Ground-state conditions that use the Hamiltonian: one C=O bond and one lone pair of alanine with its C4–O5 bond stretched to 1.40 Å

Alanine (C₃H₇NO₂, SMILES CC(N)C(=O)O, with its heavy atoms numbered from the left), with its C4–O5 bond stretched from 1.20 to 1.40 Å. We keep 6 electrons in 5 localized RHF/6-31G orbitals, and freeze the other 42. Filled in the mean field: 1 = σ(C4–O5), 2 = π(C4–O5), 3 = p(O5). Empty: 4 = π*(C4–O5), 5 = σ*(C4–O5).

H = Σ h_pq E_pq + ½ Σ (pq|rs)(E_pq E_rs − δ_qr E_ps), where E_pq = a_p†a_q + b_p†b_q, and a and b annihilate up and down electrons. Our bounds are for this finite model, defined by these rounded integrals, with h_pq = h_qp, (pq|rs) = (qp|rs) = (rs|pq) and all others zero. All energies are in millihartree.
h11 = −4002, h22 = −3336, h33 = −3519, h44 = −2406, h55 = −2900, h12 = −2, h13 = −5, h15 = 555, h24 = 500, h35 = 1
(11|11) = 778, (11|22) = 578, (11|33) = 596, (11|44) = 513, (11|55) = 705, (22|22) = 601, (22|33) = 596, (22|44) = 446, (22|55) = 560, (33|33) = 735, (33|44) = 407, (33|55) = 580, (44|44) = 532, (44|55) = 517, (55|55) = 686
(12|12) = 53, (13|13) = 47, (14|14) = 26, (15|15) = 189, (23|23) = 29, (24|24) = 124, (25|25) = 27, (34|34) = 9, (35|35) = 28, (45|45) = 36
(11|13) = 1, (11|15) = −52, (11|24) = −44, (11|35) = 1, (22|12) = 1, (22|15) = −108, (22|24) = −121, (33|12) = 1, (33|15) = −163, (33|24) = −150, (33|35) = −1, (44|13) = 1, (44|15) = 48, (44|24) = 42, (55|13) = 1, (55|15) = −52, (55|24) = −45
(12|14) = 6, (12|25) = −13, (12|34) = 1, (12|45) = 36, (13|15) = 1, (13|35) = −27, (14|25) = 22, (14|34) = 1, (14|45) = 17, (15|24) = 120, (15|35) = 1, (23|34) = −15, (24|35) = 1, (25|45) = 1, (34|45) = 1

We want to raise a lower bound on the energy E of the lowest singlet by using that it is an eigenstate, and not just any state. The variational 2-RDM (two-electron reduced density matrix) lower bound, or bootstrap, is a semidefinite program. Its unknowns are the one- and two-body moments (expectation values), and it minimizes ⟨H⟩ under conditions that the true state meets. The moments that it finds, the minimizer, need not be those of any state. They can be taken real, and averaged over spin rotations. They obey the sum rules ⟨N⟩ = 6, ⟨E_pq N⟩ = 6⟨E_pq⟩ and ⟨S²⟩ = 0, with ⟨b_p†a_q S₊⟩ = 0 since S₊ = Σ a_p†b_p annihilates a singlet. The usual conditions are ⟨O†O⟩ ≥ 0 for every O that removes two electrons (the P condition), adds two (Q) or moves one (G), and each splits into a singlet and a triplet block by the spin of O. We first tried the removal, attachment and spin-flip conditions below on top of P, Q and G, with thresholds just under the exact ones, but together they closed under 1% of the gap. So, to give them more to do, we start with Q alone. At each step we try further conditions, going on to larger ones, up to a limit, if none gains much. We shortlist them by their results, and from that list keep the cheapest that gains at least three quarters as much as the best.

For orbital 1, say, α1 = a1†a1, β1 = b1†b1, α1′ = 1 − α1, n1 = E11, m1 = 2 − n1, S1 is its spin, and z1, s1 and d1 project on zero, single and double occupation. A configuration lists the number of electrons in each orbital. The upper bound comes from a trial state, here the lowest singlet eigenvector, at −12841.385. Its main configurations, with their weights rounded down, are 22200 94.0%, 20220 2.2%, 11211 1.5%, 21210 1.3%, 02202 0.57%, 10221 0.06%. Numbers are computed in floating point unless they are called proved. Proved bounds are rounded outwards. Unproved energies and gains can be off by 1 in their last digit, as we round them so that they add up. Working uses the printed numbers, an expectation value given without working uses the unrounded moments, and a 0 may be a small number rounded.

If O takes the state into sectors whose energies are all at least E + Δ, then ⟨O†[H, O]⟩ ≥ Δ⟨O†O⟩. With O a combination of single annihilators (removal) or creators (attachment), this is a matrix condition on the two-body moments, as in the extended Koopmans theorem. For spin flips, O is a combination of the a_p†b_q, and we add the same inequality for O†, which cancels the three-body terms.

We need proved thresholds Δ. The trial state proves E ≤ −12841.385, and P, Q and G prove these bounds on the neighbouring sectors, all rounded outwards.
Removing an electron gives a doublet, at least −12409.229. So removal energies are at least −12409.229 − (−12841.385) ≥ 432.
Adding an electron gives a doublet, at least −12647.723. So attachment energies are at least −12647.723 − (−12841.385) ≥ 193.
Flipping a spin gives a triplet, at least −12653.880. So spin-flip energies are at least −12653.880 − (−12841.385) ≥ 187.

Step 1. Q alone gives −13101.485, which leaves a gap of 260.100. We show a few of the moments, rounded, in units of 10⁻³. We mostly pick ones that differ a lot from the trial state's, or that a test below depends on.
moment | meaning | trial state | minimizer
d4 | π*(C4–O5) doubly occupied | 23 | −887
d5 | σ*(C4–O5) doubly occupied | 7 | −869
m1 | holes in σ(C4–O5) | 29 | 131
n4n5 | electrons in π*(C4–O5) times electrons in σ*(C4–O5) | 18 | 1990
S4·S5 | spin correlation of π*(C4–O5) and σ*(C4–O5) | −5 | −1376
E42 | an electron from π(C4–O5) to π*(C4–O5) | 134 | −317
E51E42 | electrons from σ(C4–O5) to σ*(C4–O5) and from π(C4–O5) to π*(C4–O5) | −225 | −1135
Against the trial state, the minimizer changes the terms of H that move no electrons by +3.06. Among the others, it saves most on moving two electrons from σ(C4–O5) and π(C4–O5) to π*(C4–O5) and σ*(C4–O5) (−219.89).
With K = n4 + n5 electrons excited, ⟨K(K − 1)⟩/⟨K⟩ would be 1 for double excitations alone. It is 0.91 in the trial state and 1.92 in the minimizer, whose excitations come in larger bunches.

The largest Δ at which each condition holds in the trial state is 478 for removal, 198 for attachment and 199 for spin flips, and in the minimizer 515, 251 and −47. That leaves out the eigenvectors of the right-hand side's matrix with eigenvalues under 0.0001.

At each step we search separately for broken removal, attachment and spin-flip inequalities, and reserve up to two numbered tests for them in this step, and up to one in each later step, even if other kinds of test promise more. To find the other numbered tests, we scan thousands of simple inequalities at the minimizer, and pick a few that it breaks, favouring short ones with a large estimated gain.

(1) This tests the energy of flipping a spin in π*(C4–O5), with O = a4†b4. We write out the commutator's largest terms, with the moments as plain numbers, and add the others last.
⟨[O†, [H, O]]⟩ = ⟨−120 E51E42 + 96 S4·S5 − (136/3) E41E54 − 120 E51E24 − 42 E42n4 − 44 E42m1 + 45 E42n5 + …⟩ = −120(−1.1348) + 96(−1.3759) − (136/3)(−0.3629) − 120(−0.1285) − 42(−0.317) − 44(−0.1922) + 45(0.1247) + 1.64 ≈ 64.98
⟨O†O + OO†⟩ = ⟨n4 − 2 d4⟩ = 1.8871
With Δ = 187, ⟨[O†, [H, O]]⟩ − Δ⟨O†O + OO†⟩ = 64.98 − 187(1.8871) ≈ −287.91, which is impossible. The trial state gives 14.93.

(2) An orbital that is empty or doubly occupied acts as a spin ½ (Anderson's pseudospin), which adding a pair flips. W = ¼[(n4 − 1)(n5 − 1) − (E45² + E54²)] is a product of the pseudospins of π*(C4–O5) and σ*(C4–O5). It is ¼ or −¾ if neither is singly occupied, and otherwise 0. So W ≤ ¼(1 − s4).
⟨¼(1 − s4) − W⟩ = ⟨¼ n5 + ½ d4 − ¼ n4n5 + ½ E54²⟩ = ¼(131) + ½(−887) − ¼(1990) + ½(0) ≈ −908, which is impossible. The trial state gives 18.7.

Erdahl's T1 condition is ⟨O†O + OO†⟩ ≥ 0 for any sum O of products of three annihilators. The three-body terms cancel. T2 is like T1, but for products of a creator followed by two annihilators. Braces limit O to some orbitals. We can ask that a few orbitals have a positive reduced density matrix, with only the electron numbers and spins that the other orbitals can complete. Its higher moments are new unknowns, shared with any other condition on those orbitals.
A condition's cost is its number of Lagrange multipliers: one for an equation or inequality, and r(r + 1)/2 for each spin block with r rows, which makes 1000 for P, Q and G. Its least eigenvalue is that of its matrix at the current minimizer, in the moments' units, with a row for each distinct product of operators. Its gain is the rise in the bound when we add it and solve again. A density matrix has a row for each allowed state. Higher moments are chosen to make the least eigenvalue as large as possible, even where kept conditions share them.
To search for good orbitals for a type of condition, we estimate the gains of many choices, solve with up to three of the most promising, and list the best. Other candidates may just take the orbitals of a numbered test. In all we solve with 16 conditions, and list 12.
condition | cost | least eigenvalue | gain
(2) alone | 1 | – | 62.254
(1) alone | 1 | – | 18.203
density matrix of {4,5} | 15 | −454 | 80.715
removal energies ≥ 432 | 15 | – | 0.000
attachment energies ≥ 193 | 15 | – | 0.000
T1 on {2,4,5} | 37 | −971 | 135.234
T2 on {4,5} | 39 | −1817 | 80.575
triplet P | 55 | 0 | 0.000
singlet P | 120 | −942 | 108.552
spin-flip energies ≥ 187 | 325 | – | 108.480
triplet G | 325 | −971 | 108.680
singlet G | 325 | −1942 | 254.735
We keep singlet G, and the gap falls to 5.365.

Step 2. The unit is now 10⁻⁴.
moment | meaning | trial state | minimizer
z1 | σ(C4–O5) empty | 63 | 102
n4n5 | electrons in π*(C4–O5) times electrons in σ*(C4–O5) | 185 | 335
S1·S4 | spin correlation of σ(C4–O5) and π*(C4–O5) | 35 | 64
S2·S5 | spin correlation of π(C4–O5) and σ*(C4–O5) | 35 | 67
E51² | a pair from σ(C4–O5) to σ*(C4–O5) | −1535 | −1956
⟨K(K − 1)⟩/⟨K⟩ is 1.20, against 0.91 in the trial state.

(3) W = S1·S5 − S1·S4 vanishes unless σ(C4–O5) has an unpaired electron. If only orbital 5 has one too, W ≥ −¾, and if only 4 has, W ≥ −¼. If both have, W is 0 in the quartet and ±½√3 in the doublets. So, rounding down, W ≥ −⅞ s1.
⟨⅞ s1 + S1·S5 − S1·S4⟩ = ⅞(125) + (−101) − 64 ≈ −56, which is impossible. The trial state gives 5.4.

(4) This tests the spins and occupations of σ(C4–O5), π*(C4–O5) and σ*(C4–O5) with the T2 operators u = a4†a1a5, v = b4†b1a5 and w = b4†a1b5, writing (u,v) for ⟨u†v + vu†⟩.
(u,u) = ⟨α1α4′α5 + α1′α4α5′⟩ = ⟨α5 + α1′α4 − α1′α5 − α4α5⟩ = 169 + 55 − 165 − 57 = 2
(v,v) = ⟨β1β4′α5 + β1′β4α5′⟩ = ⟨α5 + β1′β4 − β1′α5 − β4α5⟩ = 169 + 55 − 98 − 110 = 16
(w,w) = ⟨α1β4′β5 + α1′β4β5′⟩ = ⟨β5 + α1′β4 − α1′β5 − β4β5⟩ = 169 + 98 − 98 − 57 = 112
(u,v) = ⟨a1†b4†b1a4⟩ = −43
(u,w) = ⟨a4†b5†b4a5⟩ = 53
(v,w) = ⟨−a1†b5†b1a5⟩ = −67
For O = 8u + 7v + w, (O,O) = 64(2) + 49(16) + 112 + 112(−43) + 16(53) + 14(−67) = −3882, which is impossible. The trial state gives 1255.

The stability condition is ⟨[O†, [H, O]]⟩ ≥ 0 for every combination O of the E_pq, which keeps N and S and so can't lower the energy.
We solve with 16 conditions, and list 12.
condition | cost | least eigenvalue | gain
(3) alone | 1 | – | 0.311
(4) with any coefficients | 6 | −34 | 0.771
removal energies ≥ 432 | 15 | – | 0.000
attachment energies ≥ 193 | 15 | – | 0.000
T1 on {2,4,5} | 37 | −38 | 0.533
T1 on {1,2,5} | 37 | −38 | 0.599
T2 on {1,4} | 39 | −29 | 0.097
triplet P | 55 | 4.0 | 0.000
singlet P | 120 | −143 | 1.100
stability condition | 325 | – | 0.000
triplet G | 325 | −61 | 2.430
spin-flip energies ≥ 187 | 325 | – | 0.000
The last addition has cut the gain of T1 on {2,4,5} from 135.234 to 0.533. We keep triplet G, and the gap falls to 2.935.

Step 3.
moment | meaning | trial state | minimizer
m3 | holes in p(O5) | 8 | 31
n4 | electrons in π*(C4–O5) | 757 | 822
z1 | σ(C4–O5) empty | 63 | 85
n4n5 | electrons in π*(C4–O5) times electrons in σ*(C4–O5) | 185 | 302
E51² | a pair from σ(C4–O5) to σ*(C4–O5) | −1535 | −1702
⟨K(K − 1)⟩/⟨K⟩ is 1.11, against 0.91 in the trial state.

(5) This tests the energy of flipping a spin in p(O5), with O = a3†b3.
⟨[O†, [H, O]]⟩ = ⟨(376/3) S1·S3 + 24 S3·S4 − 20 E42m3 − 36 E51m3 + 72 E53E31 + (224/3) S3·S5 + 40 E43E32 + …⟩ = (376/3)(0.0004) + 24(−0.0012) − 20(−0.0009) − 36(−0.0004) + 72(0.0001) + (224/3)(0.0001) + 40(0.0001) + 0.01 ≈ 0.08
⟨O†O + OO†⟩ = ⟨m3 − 2 z3⟩ = 0.001
With Δ = 187, ⟨[O†, [H, O]]⟩ − Δ⟨O†O + OO†⟩ = 0.08 − 187(0.001) ≈ −0.11, which is impossible. The trial state gives 0.

(6) The spin of σ(C4–O5) can't pair fully with π(C4–O5) and σ*(C4–O5) at once. They have spin j ≤ 1, and its product with a spin ½ is at least −(j + 1)/2. So S1·(S2 + S5) ≥ −s1.
⟨s1 + S1·S2 + S1·S5⟩ = 143 + (−48) + (−111) = −16, which is impossible. The trial state gives 7.1. Mixing in 16/23.1 ≈ 69% of the trial state would repair it, so alone it can close at most that much of the gap.

We solve with 11 conditions, and list 9.
condition | cost | least eigenvalue | gain
(6) alone | 1 | – | 0.107
(5) alone | 1 | – | 0.023
removal energies ≥ 432 | 15 | – | 0.000
attachment energies ≥ 193 | 15 | – | 0.000
(6) for every choice of orbitals | 30 | – | 0.118
T1 on {1,2,5} | 37 | −18 | 0.359
triplet P | 55 | 6.0 | 0.000
singlet P | 120 | −102 | 0.916
spin-flip energies ≥ 187 | 325 | – | 0.030
The last addition has raised the gain of spin-flip energies ≥ 187 from 0.000 to 0.030. We keep singlet P, and the gap falls to 2.019.

Step 4. The unit is now 10⁻⁵.
moment | meaning | trial state | minimizer
m2 | holes in π(C4–O5) | 7610 | 8143
n4 | electrons in π*(C4–O5) | 7572 | 8196
z3 | p(O5) empty | 38 | 72
S3·S4 | spin correlation of p(O5) and π*(C4–O5) | 0 | −65
E51E42 | electrons from σ(C4–O5) to σ*(C4–O5) and from π(C4–O5) to π*(C4–O5) | −22547 | −23663
Against the trial state, the minimizer changes the terms of H that move no electrons by +4.99. Among the others, it saves most on moving two electrons from σ(C4–O5) and π(C4–O5) to π*(C4–O5) and σ*(C4–O5) (−3.09), then an electron from π(C4–O5) to π*(C4–O5) (−1.83), then a pair from σ(C4–O5) to σ*(C4–O5) (−1.55).

(7) The spin of π*(C4–O5) can couple to p(O5) only while that holds one electron, and S3·S4 is −¾ in a singlet and ¼ in a triplet. So S3·S4 ≥ −¾ s3.
⟨¾ s3 + S3·S4⟩ = ¾(39) + (−65) ≈ −36, which is impossible. The trial state gives 0.6.

Three sets in braces give the orbitals for each of O's three factors. Doublet or quartet limits O to that spin.
We solve with 16 conditions, and list 10.
condition | cost | least eigenvalue | gain
T1 on {1,2} | 3 | 93929 | 0.000
attachment energies ≥ 193 | 15 | – | 0.000
removal energies ≥ 432 | 15 | – | 0.000
(7) for every choice of orbitals | 20 | – | 0.060
T1 on {1,3,5} | 37 | −35 | 0.039
T1 on {1,2,5} | 37 | −9.0 | 0.003
T2 on {3,4} | 39 | −24 | 0.060
triplet P | 55 | 48 | 0.000
quartet T2 on {1,2}†{1,4,5}{2,4,5} | 78 | −181 | 0.747
spin-flip energies ≥ 187 | 325 | – | 0.001
We keep quartet T2 on {1,2}†{1,4,5}{2,4,5}, and the gap falls to 1.272.

Step 5. The unit is now 10⁻⁴.
moment | meaning | trial state | minimizer
n4 | electrons in π*(C4–O5) | 757 | 793
m3n4 | holes in p(O5) times electrons in π*(C4–O5) | 2 | 31
n4n5 | electrons in π*(C4–O5) times electrons in σ*(C4–O5) | 185 | 220
S4·S5 | spin correlation of π*(C4–O5) and σ*(C4–O5) | −54 | −66
E51E42 | electrons from σ(C4–O5) to σ*(C4–O5) and from π(C4–O5) to π*(C4–O5) | −2255 | −2333

(8) This tests the amplitude for moving an electron from σ(C4–O5) to σ*(C4–O5) with the T2 operators u = b4†a1a5, v = b5†a4a5, w = b1†a1a4 and x = b5†a1a4.
(u,u) = ⟨α1β4′α5 + α1′β4α5′⟩ = ⟨α5 + α1′β4 − α1′α5 − β4α5⟩ = 160 + 63 − 149 − 77 = −3, which is already impossible
(v,v) = ⟨α4α5β5′ + α4′α5′β5⟩ = ⟨β5 + α4α5 − α4β5 − α5β5⟩ = 160 + 33 − 77 − 72 = 44
(w,w) = ⟨α1β1′α4 + α1′β1α4′⟩ = ⟨α1′ − α1′β1′ − α1′α4 + β1′α4⟩ = 155 − 66 − 39 + 63 = 113
(x,x) = ⟨α1α4β5′ + α1′α4′β5⟩ = ⟨α4 − α1′α4 + α1′β5 − α4β5⟩ = 397 − 39 + 76 − 77 = 357
(u,v) = ⟨−a4†b4†b5a1⟩ = −2
(u,w) = ⟨−a4†b4†b1a5⟩ = −2
(u,x) = ⟨−a5†b5†b4a4⟩ = −31
(v,w) = ⟨a1†b5†b1a5⟩ = 74
(v,x) = ⟨−a5†a1α4 + a5†a1β5⟩ = −(−68) + 19 = 87
(w,x) = ⟨b5†b1α1′ − b5†b1α4⟩ = 20 − (−89) = 109
For O = 6u − 6v + 3w + x, (O,O) = 36(−3) + 36(44) + 9(113) + 357 − 72(−2) + 36(−2) + 12(−31) − 36(74) − 12(87) + 6(109) = −504, which is impossible. The trial state gives 182. So alone it can close at most 504/686 ≈ 73% of the gap.

We solve with 29 conditions, and list 12. From a long list like this one we also drop some at random, but never the best of all.
condition | cost | least eigenvalue | gain
(8) alone | 1 | – | 0.041
removal energies ≥ 432 | 15 | – | 0.000
attachment energies ≥ 193 | 15 | – | 0.000
T1 on {1,2,5} | 37 | −6.0 | 0.049
T2 on {3,4} | 39 | 2.8 | 0.000
T2 on {2,3} | 39 | −1.0 | 0.006
triplet P | 55 | 4.4 | 0.000
density matrix of {2,4,5} | 91 | −0.94 | 0.193
T1 on {1,2,4,5} | 220 | −10 | 0.244
spin-flip energies ≥ 187 | 325 | – | 0.050
density matrix of {1,2,4,5} | 475 | −1.3 | 1.243
T2 on {1,2,5}†{2,4}{1,4,5} | 681 | −14 | 0.324
The last addition has raised the gain of T1 on {1,2,5} from 0.003 to 0.049. We keep the density matrix of {1,2,4,5}, and the gap falls to 0.029.

How much does the threshold matter? The least spin-flip energy, from the sectors' lowest eigenvalues, is 196.6. We impose the spin-flip condition with several thresholds, valid or not.
Δ | bound at the start | with our other additions
−13 | −13078.831 | −12841.414
187 | −12993.005 | −12841.414
204 | −12981.249 | −12841.369
229 | −12960.854 | −12838.729
299 | −12866.962 | over 100 above the trial state
From Δ = 204 on, a result lies above the trial state's −12841.385. So a threshold that is only guessed can give a false bound.

T2′ extends T2 by letting each of its two squares add its own single annihilators, on any of the same orbitals, to O.
Our five additions cost 1323. Leaving out each addition in turn would lose 0.030, 0.002, 0.023, 0.000 and 1.243. So quartet T2 on {1,2}†{1,4,5}{2,4,5} could now be dropped. For comparison, P, Q and G leave 2.019 alone, or 0.102 with all of T2′.

For the conditions that we kept, the Lagrange multipliers write H as a constant plus terms with nonnegative expectation values (a sum-of-squares certificate, too long to print). Rounding them and the trial state, checking in exact arithmetic and rounding the result outwards proves −12841.415 ≤ E ≤ −12841.385.
Evaluating the certificate in the trial state shows where the remaining gap is, rounded so as to add up: 0.011 in Q, 0.007 in singlet G, 0.007 in singlet P and 0.004 in the density matrix of {1,2,4,5}. The other conditions have under 0.001 each.